Lower bounds from spin-reflection positivity for benzocyclobutadiene in the Hubbard model

The molecule is C₈H₆, with the SMILES C1=Cc2ccccc21. Its eight carbons, numbered in that order, have one π orbital each, and the nine bonds are 1–2–…–8, 1–8 and 3–8. The Hamiltonian is H = −t Σ hᵢⱼ + U Σ nᵢ↑nᵢ↓, where hᵢⱼ = Σσ (c†ᵢσ cⱼσ + h.c.) hops along a bond. Here t = 1 and U = 3, so energies are in units of t.

E(M) is the lowest energy of this finite lattice model with eight π electrons and Sᶻ = M, that is, with total spin at least M. We certify these energies and the spin gap.

Bounds are rounded outwards (lower ones down, upper ones up), unless marked ≈. Differences and percentages come from the printed numbers, and errors marked < are rounded up.

Atoms 1, 3, 5 and 7 form one sublattice, against four in the other, and we start from half the difference, M = 0. Exchange particles and holes for the down spins, with a sign on one sublattice. A state becomes a 70×70 matrix W, indexed by the occupations a of four up electrons and b of four down holes. H acts as L(W) = TW + WT + D∘W, where T is the spinless hopping, ∘ multiplies entries, and D(a, b) = 12 − 3a·b. The cross term is minus a Gram matrix.

Replacing a Hermitian W by |W| can't raise that term and changes no other, so some lowest state has W₀ ⪰ 0 (Lieb). If W ≻ 0 and L(W) ⪰ eW, then E(0) tr(W₀W) = tr(W₀L(W)) ≥ e tr(W₀W). This matrix form of Barta's bound needs only 70×70 factorizations for 4,900 amplitudes. The Hückel levels are ±2.356, ±1.477, ±1.095 and ±0.262. W = 1 has L(W) = 2T, so the lowest four give e ≈ 2×(−5.190) = −10.380. The best determinant found gives −5.07212 and a converged Lanczos vector −5.85113. Errors below are measured from the latter, as shares of the correlation energy between the two, 0.77901.

The matrix exp(−βT) is a projected spin-density-wave state, and multiplying its entries by exp(−gD), a Gutzwiller factor, keeps it positive. With tr W² = 1 and δ = 10⁻⁷ added to the diagonal, the largest e and the Rayleigh quotient bracket E(0) (a dash is below −100):

β | g = 0 | g = 0.05 | g = 0.1 | g = 0.2 | g = 0.3
0.3 | [−7.3, −4.2] | [−7.6, −3.9] | [−7.9, −3.5] | [−8.4, −2.8] | [−8.8, −2.2]
0.5 | [−9.3, −5.19] | [−6.66, −5.05] | [−7.0, −4.7] | [−7.6, −4.0] | [−8.1, −3.3]
0.7 | [−33, −5.37] | [−10.3, −5.45] | [−6.42, −5.38] | [−7.0, −4.87] | [−7.6, −4.1]
1.5 | [–, −4.89] | [−37, −5.37] | [−14.1, −5.67] | [−7.3, −5.72] | [−7.2, −5.23]
3 | [–, −4.5] | [−52, −5.12] | [−24, −5.49] | [−15.8, −5.73] | [−12.0, −5.39]
10 | [–, −4.3] | [−98, −4.95] | [−60, −5.35] | [−38, −5.62] | [−31, −5.34]

The best lower bound here, at β = 0.7 and g = 0.1, errs by 73%, and the best upper bound, at β = 3 and g = 0.2, by 16%. The latter state's own lower bound is worse than that of W = 1. Lanczos vectors grown from W = 1 needn't be positive, so δ is tuned for their lower bounds.

steps | least eigenvalue of W | δ | E(0) ≥ | error | E(0) ≤ | error
4 | −0.02 | 0.1 | −6.92 | 137% | −5.235 | 79%
8 | −0.001 | 0.03 | −6.64 | 101% | −5.819 | 4.1%
12 | 3×10⁻⁴ | 0.003 | −6.07 | 28% | −5.8497 | 0.18%
16 | 8×10⁻⁴ | 0.001 | −5.902 | 6.5% | −5.85106 | 0.0090%
24 | 6×10⁻⁴ | 3×10⁻⁵ | −5.8529 | 0.23% | −5.85113 | <0.002%

After 56 Lanczos steps, W's eigenvalues begin 0.807, 0.412, 0.216, 0.170 and 0.145. With δ = 10⁻⁷ it proves −5.85115 ≤ E(0) ≤ −5.85113, in 0.05 s. Other sectors go the same way.

M | size of W | free electrons | E(M) ≥ | E(M) ≤ | E(M) − E(M − 1)
0 | 70 | −10.380 | −5.8512 | −5.8511 | –
1 | 56 | −9.856 | −5.4939 | −5.4938 | [0.3572, 0.3574]
2 | 28 | −7.666 | −4.2709 | −4.2708 | [1.2229, 1.2231]
3 | 8 | −4.712 | −2.6315 | −2.6314 | [1.6393, 1.6395]
4 | 1 | 0.000 | 0.0000 | 0.0000 | [2.6314, 2.6315]

So the ground state is a singlet, and the lowest state of higher spin is 0.3572 to 0.3574 above it, against 0.524 for free electrons.